Quantum bond vibrations in a C₁₈H₁₂ skeleton with four five-membered rings

In a Su–Schrieffer–Heeger model without Coulomb terms, 18 π electrons in all, each of spin ½, move on 18 carbon atoms, bonded along 1–2–3–4–5–1, 3–8–9–10–11–12–13–9, 4–6–7–8, 12–14–15–16–17–18–14. The one-electron matrix h has −t on each of the 21 bonds, and each t is the coordinate of its own untruncated oscillator, with the potential (t − 1)²/κ and the quantum ω. In units of an unstrained bond's hopping, κ = 0.8 and ω = 0.05. Enclose the ground energy E, counted from the free oscillators' zero-point energy.

Bounds are rounded outwards (lower ones down, upper ones up), and both terms of a bond's energy are rounded so as to lower it. The tables' gaps come from the printed numbers.

At t = 1, det(x + h) = (x² + x − 1)²(x¹⁴ − 2x¹³ − 16x¹² + 32x¹¹ + 95x¹⁰ − 196x⁹ − 248x⁸ + 570x⁷ + 231x⁶ − 780x⁵ + 82x⁴ + 398x³ − 180x² + 8x + 4). The occupied Hückel levels are −2.477, −2.272, −1.924, −1.467, −1.165, −0.885, −0.618, −0.618, −0.463, which before rounding give −23.780. A Lewis structure that doubles 1–2, 3–8, 4–5, 6–7, 9–13, 10–11, 12–14, 15–16, 17–18, at t = 1.8, gives E ≤ −9·2.8 = −25.2.

At any geometry the electrons' energy is at least −tr|X|, with X = h − μ, and tr|X| ≤ tr(A + XA⁻¹X)/2 for every matrix A > 0. That is quadratic in the t's, so H lies above a set of softened harmonic oscillators. For μ = 0 and a diagonal A, each atom adds −A/2. A bond gains −ct², with c the mean of 1/A on its two atoms, and its ground energy is −c/(1 − κc) + (ω/2)(√(1 − κc) − 1).
A = 2.3, as in McClelland's bound, gives E ≥ −18·1.15 − 21(0.6667 + 0.0049) = −34.8036. Better, take A = 2.2 on the twelve atoms with two bonds and 2.6 on the six atoms with three bonds:
seven bonds of type 2–2: c = 5/11, 1 − κc = 7/11, energy −0.7143 − 0.0051
ten bonds of type 2–3: c = 60/143, 1 − κc = 95/143, energy −0.6316 − 0.0047
four bonds of type 3–3: c = 5/13, 1 − κc = 9/13, energy −0.5556 − 0.0042
So E ≥ −(12·2.2 + 6·2.6)/2 − 7·0.7194 − 10·0.6363 − 4·0.5598 = −34.638.

From above, relaxing the bonds to t = 1 + κp, with p the bond order, moves the levels to −3.54, −3.27, −2.79, −2.18, −1.69, −1.33, −1.18, −1.02, −0.78, at an elastic cost of 5.987. From the unrounded levels, that determinant gives E ≤ −29.586, and mixing in states with one phonon and one electron–hole pair gives E ≤ −29.633 (30 ms). The unrounded levels' HOMO–LUMO gap goes from 0.164 to 0.629. The tables give upper minus lower bound relative to the upper bound's gain over Hückel, here 5.853. The choice A = |X|, with μ at the Fermi level, makes the inequality exact at one geometry. At the relaxed one its diagonal is 1.92, 1.85, 2.10, 2.16, 1.81, 1.89, 1.90, 2.14, 2.23, 1.91, 1.93, 2.20, 1.77, 2.13, 1.91, 1.92, 1.92, 1.91. The first two rows are worked above, and the last bound is a separate certificate with a full matrix A.
A | E ≥ | gap
a number | −34.8036 | 88%
by number of bonds | −34.638 | 86%
|X| with every t ≈ 1.45 | no bound: the oscillators are unstable | undefined
|X| at the relaxed geometry | no bound: the oscillators are unstable | undefined
optimized (0.2 s) | −29.891 | 4.4%

The optimized A leaves frequencies of 0.06 to 0.82 times ω. Against the determinant it loses 0.305, 19% of that in the potential's minimum and 81% in zero-point energy, while the phonon admixture gains 0.047. Uncertified:
bonds | Hückel p | relaxed t | mean t in the lower bound
1–2 | 0.62 | 1.62 | 1.48
1–5 | 0.67 | 1.41 | 1.50
2–3 | 0.56 | 1.34 | 1.46
3–4 | 0.54 | 1.41 | 1.37
3–8 | 0.45 | 1.48 | 1.37
4–5 | 0.51 | 1.54 | 1.44
4–6 | 0.52 | 1.28 | 1.39
6–7 | 0.68 | 1.67 | 1.57
7–8 | 0.56 | 1.33 | 1.41
8–9 | 0.49 | 1.36 | 1.40
9–10 | 0.38 | 1.26 | 1.28
9–13 | 0.69 | 1.60 | 1.53
10–11 | 0.82 | 1.70 | 1.68
11–12 | 0.42 | 1.28 | 1.29
12–13 | 0.45 | 1.33 | 1.40
12–14 | 0.64 | 1.59 | 1.51
14–15, 14–18 | 0.42 | 1.28 | 1.33
15–16, 17–18 | 0.80 | 1.70 | 1.65
16–17 | 0.43 | 1.27 | 1.32

one change | range of relaxed t | E ≥, relaxed A | E ≥, optimized A | E ≤ | gap
ω = 0.03 | as above | unstable | −29.791 | −29.615 | 3.0%
ω = 0.3 | as above | unstable | −30.967 | −29.821 | 19%
ω = 0.5 | as above | unstable | −31.687 | −29.938 | 28%
ω = 1 | as above | unstable | −33.244 | −30.164 | 48%
κ = 0.1 | 1.04 to 1.08 | −24.551 | −24.549 | −24.503 | 6.4%
κ = 0.2 | 1.07 to 1.17 | −25.317 | −25.310 | −25.228 | 5.7%
κ = 0.3 | 1.11 to 1.25 | −26.080 | −26.069 | −25.955 | 5.2%
κ = 1.2 | 1.33 to 2.09 | unstable | −33.054 | −32.704 | 3.9%
κ = 1.5 | 1.37 to 2.39 | unstable | −35.490 | −35.080 | 3.6%